Glauber dynamics of a lattice gas on the kagome lattice

Every site of the kagome lattice (each site has 4 neighbours) has a particle (●) or none (○). A configuration's weight has a factor 1/3 per bond with both ends occupied and 2/3 per particle. At rate 1 each site is redrawn given the rest. Bound the generator's least nonzero decay rate Δ, for all large periodic systems whose sides are multiples of 6 cells.

All bounds and ranges are rounded outwards (lower limits down, upper ones up). The percentage width comes from the printed bounds.

Dobrushin's bound. A one-site difference between two coupled copies heals at rate 1. It spreads to a neighbour no faster than its influence, the total variation by which it changes that neighbour's law. So Δ ≥ 1 − Σ influence. Throughout, outside neighbours are treated as independent, even if shared or adjacent, which only adds cases. A site's law, as one neighbour (the partner) changes, with one row for each value of its odds:
other neighbours | odds ●:○ without the partner | P(●) if the partner is ●, ○ | influence
●●● | 2:81 | 2/245, 2/83 | 324/20335
●●○ | 2:27 | 2/83, 2/29 | 108/2407
●○○ | 2:9 | 2/29, 2/11 | 36/319
○○○ | 2:3 | 2/11, 2/5 | 12/55
Here 1 − (4·12/55) gives Δ ≥ 7/55.

Pairs. Minus the generator is a sum H of projectors hₓ = 1 − (conditional average over site x), which commute unless adjacent, so H² ≥ H + Σ{h,h′} over bonds. Also {h,h′} ≥ −c(h + h′), with c the two sites' maximal correlation given the rest. The largest distinct values:
their odds without each other | joint weights | c²
2:3, 2:3 | [[4,18], [18,27]] | 216²/(22·45·22·45) = 144/3025
So the largest c equals the largest influence, and this gains nothing on Dobrushin.

The coefficient of h may depend on the other sites, which h leaves alone. An exact check shows {h,h′} + ah + a′h′ ≥ 0 with these a, listed by the site's odds without its partner, for partner ●, ○:
2:81 → 0.17, 0.02; 2:27 → 0.22, 0.05; 2:9 → 0.3, 0.1; 2:3 → 0.39, 0.17
Over its bonds, a site's a add up to 4·0.17 = 0.68 amid ●●●●; 0.02 + 3·0.22 = 0.68 amid ●●●○; 2·0.05 + 2·0.3 = 0.7 amid ●●○○; 3·0.1 + 0.39 = 0.69 amid ●○○○; 4·0.17 = 0.68 amid ○○○○. The largest possible sum is 0.7, so Δ ≥ 0.3.

Clusters. A semidefinite program shares the products in H² among the bonds and the connected sets of k sites, so that each set's Σb{h,h′} + Σah is ≥ 0 for every boundary. Then Δ ≥ 1 − Σa, summed over the sets that contain a site.
k | shapes | boundary cases | Δ ≥ (each a constant) | Δ ≥ (each a depends on the neighbours) | unknowns in the latter | seconds
2 | 1 | 10 | 0.127 | 0.325 | 8 | 0.01
3 | 2 | 50 | 0.568 | 0.614 | 37 | 0.09
4 | 2 | 136 | 0.575 | 0.618 | 68 | 1
5 | 4 | 517 | 0.602 | 0.636 | 154 | 27
Without the positive products of non-neighbours, k = 5 gives 0.621.

Upper bound. Δ ≤ ⟨H²⟩/⟨H⟩ for any test function. Take Σεₓuₓ, with u = 1, 0 on ●, ○ and ε having phases in multiples of π/3 whose differences have mean cosine −1/2 (averaging over the pattern's symmetric images gives every such bond that mean). With dₓ = hₓuₓ, the ratio is 1 + 2Σ_bonds Re(ε*ε′)⟨dd′⟩/Σ_sites |ε|²⟨d²⟩. Each average lies between its extremes over all boundary conditions of a surrounding patch:
patch | ⟨d²⟩ | ⟨dd′⟩ | Δ ≤
7 sites (0.01 s) | 0.138 to 0.207 | 0.0199 to 0.0405 | 0.808
10 sites (0.01 s) | 0.139 to 0.189 | 0.0203 to 0.0353 | 0.786
14 sites (0.02 s) | 0.143 to 0.166 | 0.0209 to 0.0299 | 0.749
20 sites (0.4 s) | 0.151 to 0.164 | 0.0222 to 0.0262 | 0.730
Per cell, the last is 1 + (−6·0.0222)/(3·0.164). So 0.636 ≤ Δ ≤ 0.730, a width of 13% of the upper bound.